Temple and Schur bounds for Cr₃ as a triangle

All 3 sites are Cr³⁺ (s = 3/2). H = Σ J Sᵢ·Sⱼ over 3 bonds (model values, cm⁻¹):
J = 14 on 2–3
J = 12 on 1–3
J = 10 on 1–2
Bound E(S), the lowest energy of total spin S, and find the ground state's spin.

Bounds are rounded outwards (lower ones down, upper ones up), and the terms of Schur's sum are rounded up. Errors and differences come from the printed numbers.

With S(…) summing spins, H is H₀ = 10 S₁·S₂ + 12 S(1,2)·S₃ plus V = 2 S₂·S₃. If S(1,2) has spin a, H₀ has Kambe's levels ε = −a(a+1) + 6 S(S+1) − 60. Also 2 S₂·S₃ ≥ −2×(3/2)×(3/2 + 1) = −7.5.

By Weyl, a sector's nth level is at least its nth ε − 7.5; ρ is this bound for n = 2. Its first Kambe state has ⟨H⟩ = η ≥ E, where each bond of V adds J × projection factors × the dot product of the groups it joins. V's squared elements w to other states follow from 6j symbols, and only nonzero ones are listed. Temple gives E ≥ η − Σw/(ρ − η) if η < ρ. The Schur complement gives E ≥ L if L < ρ and Σ w/(ε − 7.5 − L) ≤ η − L.

S = 3/2, 4 multiplets: a = 3 at ε = −49.5, 2 at −43.5, 1 at −39.5, 0 at −37.5.
  η = −49.5 + 2×(1/2)×(−6) = −55.5, and ρ = −51.
  To a = 2 at −43.5: w = 2²×63/80 = 3.15
  Temple: E ≥ −55.5 − 3.15/4.5 ≥ −56.200.
  Schur: L = −56.116 works, as 3.15/5.116 ≤ 0.6158 ≤ 0.616.

S = 1/2, 2 multiplets: a = 2 at ε = −61.5, 1 at −57.5.
  η = −61.5 + 2×(1/2)×(−9/2) = −66, and ρ = −65.
  To a = 1 at −57.5: w = 2²×3/4 = 3
  Temple: E ≥ −66 − 3/1 ≥ −69.000.
  Schur: L = −67.303 works, as 3/2.303 ≤ 1.3027 ≤ 1.303.

Diagonalization certifies −55.8624 ≤ E(3/2) ≤ −55.8623. Errors from that upper end, relative to η − E ≈ −55.5 + 55.8623 = 0.3623, with Schur and Ritz keeping the lowest Kambe states exactly:
  Weyl: ≥ −57 (314%)
  Temple: ≥ −56.200 (93%)
  1 state: ≥ −56.116 (70%), ≤ −55.5 (100%)
  2 states: ≥ −55.880 (4.9%), ≤ −55.837 (7.0%)
  3 states: ≥ −55.8638 (0.41%), ≤ −55.8605 (0.50%)
Second-order perturbation theory, −55.5 − 3.15/6 ≈ −56.025, is too low by 45% of η − E.

For other spins Weyl gives E(5/2) ≥ −27 from a = 3, E(7/2) ≥ 15 from a = 3, E(9/2) ≥ 69 from a = 3. So S = 1/2 is lowest, by between −55.8624 + 66 = 10.1376 and −55.8623 + 67.303 = 11.4407 cm⁻¹.